Sharing the kinetic energy among the terms of the potential −4/r^(3/2) − 1/√r + r² in two dimensions

In the continuum in two dimensions, H = −∇² + V(r) (ħ = 1, mass ½), with V(r) = −4/r^(3/2) − 1/√r + r². Bound the lowest level E for |m| = 1, |m| = 2 and |m| = 4 by splitting H into three one-term problems. Errors, in brackets, are relative to the kinetic energy.

Bounds are rounded outwards (lower ones down, upper ones up), and the scaled levels ε are rounded down. Errors come from the printed numbers.

Give each term a share x of T = −∇². The lowest level of a sum is at least the sum of the lowest levels, which by scaling are 256ε/x³ for −4/r^(3/2), ε/x^(1/3) for −1/√r and √x ε for r². Each ε is the level for coefficients of unit size. It depends on λ, where the centrifugal term is (λ² − ¼)/r². For r², ε = 2 + 2λ. Validated node counts bound ε from below in the other cases. The best shares make ⟨T⟩ equal in the pieces' own ground states. Next, λ²/r² can have its own shares y, so that a piece's kinetic part is proportional to x(−d²/dr² − 1/(4r²)) + yλ²/r², and its own λ is λ√(y/x). The best y make the pieces agree on ⟨1/r²⟩ too. Moments are uncertified, as is a piece's slack, which is its energy in the true state minus its lowest level. Errors are measured from the middle of the true level's interval.

For |m| = 1, λ = 1, and the true level has −5.6499 < E < −5.6498, ⟨T⟩ ≈ 16.4 and ⟨1/r²⟩ ≈ 12.1. With ε = −0.0178006, −0.34284 and 4, equal shares give −123.0 − 0.5 + 2.3, or E ≥ −122 (709%), and ⟨T⟩ ≈ 1110, 0.494 and 3.46. Shares 0.96, 0.0245 and 0.0155 give −5.151 − 1.180 + 0.498, or E ≥ −5.84 (1.2%), with ⟨T⟩ ≈ 16.1, 16.1 and 16.1, and ⟨1/r²⟩ ≈ 12.0, 9.89 and 8.03. With both kinds of share:
term | x | y | own λ | ε | level | ⟨1/r²⟩ | share of slack
−4/r^(3/2) | 0.897 | 0.97791 | 1.0441 | −0.0146509 | −5.1967 | 12.0 | 16%
−1/√r | 0.048 | 0.0152 | 0.56273 | −0.422511 | −1.1626 | 12.1 | 7%
r² | 0.055 | 0.00689 | 0.35394 | 2.70787 | 0.6351 | 12.0 | 77%
This sums to E ≥ −5.725 (0.46%), so y removes 60% of the error. The radial function r exp(−½r/b) has ⟨H⟩ ≈ 0.25/b² − 0.886227/b^(3/2) − 0.553892/√b + 20b². At b = 0.128 that is 15.259 − 19.352 − 1.548 + 0.328, so E ≤ −5.31 (2.1%). The radial function r exp(−½(r/b)^0.75) has ⟨H⟩ ≈ 0.05155358/b² − 0.276923/b^(3/2) − 0.366603/√b + 125.595b². At b = 0.0559 that is 16.4981 − 20.9528 − 1.5506 + 0.3925, so E ≤ −5.612 (0.23%).

For |m| = 2, λ = 2, and the true level has 2.3881 < E < 2.3882, ⟨T⟩ ≈ 4.79 and ⟨1/r²⟩ ≈ 0.905. With ε = −0.000628446, −0.248875 and 6, equal shares give −4.344 − 0.359 + 3.464, or E ≥ −1.24 (76%), and ⟨T⟩ ≈ 39.1, 0.359 and 5.20. Shares 0.5634, 0.0476 and 0.389 give −0.900 − 0.687 + 3.742, or E ≥ 2.15 (5.0%), with ⟨T⟩ ≈ 4.79, 4.81 and 4.81, and ⟨1/r²⟩ ≈ 1.02, 0.918 and 0.802. With both kinds of share:
term | x | y | own λ | ε | level | ⟨1/r²⟩
−4/r^(3/2) | 0.2 | 0.6529 | 3.6136 | −0.0000271783 | −0.8697 | 0.911
−1/√r | 0.046 | 0.0481 | 2.0451 | −0.246055 | −0.6867 | 0.913
r² | 0.754 | 0.299 | 1.2594 | 4.51889 | 3.9239 | 0.914
This sums to E ≥ 2.367 (0.44%), so y removes 91% of the error. The radial function r² exp(−½(r/b)^1.4) has ⟨H⟩ ≈ 1.09406/b² − 1.132095/b^(3/2) − 0.631808/√b + 8.54739b². At b = 0.48 that is 4.7485 − 3.4042 − 0.9119 + 1.9693, so E ≤ 2.402 (0.29%).

For |m| = 4, λ = 4, and the true level has 7.83464 < E < 7.83465, ⟨T⟩ ≈ 5.72 and ⟨1/r²⟩ ≈ 0.293. With ε = −0.0000155487, −0.170467 and 10, equal shares give −0.107 − 0.246 + 5.774, or E ≥ 5.42 (42%), and ⟨T⟩ ≈ 0.967, 0.246 and 8.66. Shares 0.213, 0.0313 and 0.7557 give −0.4119 − 0.5409 + 8.6931, or E ≥ 7.740 (1.7%), with ⟨T⟩ ≈ 5.80, 5.76 and 5.75, and ⟨1/r²⟩ ≈ 0.334, 0.312 and 0.288. With both kinds of share:
term | x | y | own λ | ε | level | ⟨1/r²⟩
−4/r^(3/2) | 0.039 | 0.24 | 9.9228 | −0.0000000896174 | −0.38676 | 0.292
−1/√r | 0.017 | 0.0345 | 5.6983 | −0.138334 | −0.53800 | 0.293
r² | 0.944 | 0.7255 | 3.5067 | 9.0133 | 8.75729 | 0.294
This sums to E ≥ 7.8325 (0.038%), so y removes 98% of the error. The radial function r⁴ exp(−½(r/b)^1.8) has ⟨H⟩ ≈ 3.6872/b² − 1.11302/b^(3/2) − 0.642212/√b + 6.79402b². At b = 0.803 that is 5.71828 − 1.54678 − 0.71667 + 4.38085, so E ≤ 7.8357 (0.018%).